Bazley's bounds for two electrons on a 4-sphere

Two electrons on the surface of a 4-sphere in ℝ⁵ have H = −½(∇₁² + ∇₂²) + V, with V = 10/r along the chord r, for unit radius. For a radius of 10 bohr the energy is E/100 hartree. E is the lowest level of symmetry ¹D°, whose states are functions of r times (x₁y₂ − x₂y₁)(z₁ − z₂) + (x₁z₂ − x₂z₁)(y₁ − y₂).

Bounds are rounded outwards (lower ones down, upper ones up). Gaps come from the printed numbers.

Write the state as f(r) times the free state with orbital momenta 1 and 2. On f, H = 7 + K + V, and means ⟨…⟩ have the weight r⁷(4 − r²)² on [0, 2]. Here Krᵏ = ¼k(k + 12) rᵏ − k(k + 6) rᵏ⁻², so Kr² = −16 + 7r² and Kr⁴ = −40r² + 16r⁴. ⟨Krᵏ⟩ = 0 and ⟨r⟩ = 640/429 give ⟨r⁻¹⟩ = 160/231, ⟨r²⟩ = 16/7, ⟨r³⟩ = 512/143, ⟨r⁴⟩ = 40/7, ⟨r⁵⟩ = 2048/221, ⟨r⁶⟩ = 320/21, ⟨r⁷⟩ = 8192/323, ⟨r⁸⟩ = 128/3 and ⟨r⁹⟩ = 163840/2261.

K has eigenfunctions f₀ = 1, f₁ = 1 − (7/16)r² and f₂ = 1 − r² + (9/40)r⁴, at 0, 7 and 16, and ⟨f₁²⟩ = ⟨1 − (7/8)r² + (49/256)r⁴⟩ = 1 − 2 + 35/32 = 3/32 and ⟨f₂²⟩ = ⟨1 − 2r² + (29/20)r⁴ − (9/20)r⁶ + (81/1600)r⁸⟩ = 1 − 32/7 + 58/7 − 48/7 + 54/25 = 3/175. If P projects on the first n, Schwarz's inequality gives Bazley's V ≥ P(PV⁻¹P)⁻¹P. K plus this smaller operator is an n × n matrix with all other levels untouched, so its levels are lower bounds. V⁻¹ = r/10 needs
⟨f₀|r|f₀⟩ = ⟨r⟩ = 640/429
⟨f₀|r|f₁⟩ = ⟨r − (7/16)r³⟩ = 640/429 − 224/143 = −32/429
⟨f₁|r|f₁⟩ = ⟨r − (7/8)r³ + (49/256)r⁵⟩ = 640/429 − 448/143 + 392/221 = 88/663
⟨f₀|r|f₂⟩ = ⟨r − r³ + (9/40)r⁵⟩ = 640/429 − 512/143 + 2304/1105 = −128/36465
⟨f₁|r|f₂⟩ = ⟨r − (23/16)r³ + (53/80)r⁵ − (63/640)r⁷⟩ = 640/429 − 736/143 + 6784/1105 − 4032/1615 = −1696/138567
⟨f₂|r|f₂⟩ = ⟨r − 2r³ + (29/20)r⁵ − (9/20)r⁷ + (81/1600)r⁹⟩ = 640/429 − 1024/143 + 14848/1105 − 18432/1615 + 41472/11305 = 6016/255255.
Normalized, V⁻¹ ≈ [[0.1492, −0.02436, −0.002681], [−0.02436, 0.1416, −0.03053], [−0.002681, −0.03053, 0.1375]], which is inverted before rounding.
n = 1 gives the level 10/(640/429) ≈ 6.703 < 7, so E − 7 ≥ 6.703.
For n = 2, inverting and adding K gives [[6.897, 1.187], [1.187, 14.267]], with lowest eigenvalue 10.582 − √(3.685² + 1.187²) ≈ 6.711 < 16, so E − 7 ≥ 6.710.
For n = 3, inverting and adding K gives [[6.920, 1.281, 0.419], [1.281, 14.656, 1.725], [0.419, 1.725, 23.665]], with lowest eigenvalue 6.712 < 27, so E − 7 ≥ 6.712.

From above, ⟨1/r − (7/16)r⟩ = 160/231 − 280/429 = 40/1001 and ⟨1/r − (7/8)r + (49/256)r³⟩ = 160/231 − 560/429 + 98/143 = 218/3003 give the Ritz matrix [[6.926, 1.305], [1.305, 14.743]], with lowest eigenvalue 10.8345 − √(3.9085² + 1.305²) ≈ 6.714. Here are the bounds on E − 7, with gaps relative to V's shift of this level, about 6.71.
n | lower | upper | gap
1 | 6.703 | 6.927 | 3.3%
2 | 6.7105 | 6.7143 | 0.057%
4 | 6.71234 | 6.71253 | 0.0028%
8 | 6.7124714 | 6.7124763 | 7.3×10⁻⁵%
16 | 6.712475478 | 6.712475560 | 1.2×10⁻⁶%
32 | 6.71247555251 | 6.71247555350 | 1.5×10⁻⁸%
Even functions miss the cusp f′(0)/f(0) = 10/7. Altogether 13.71247555251 ≤ E ≤ 13.71247555350.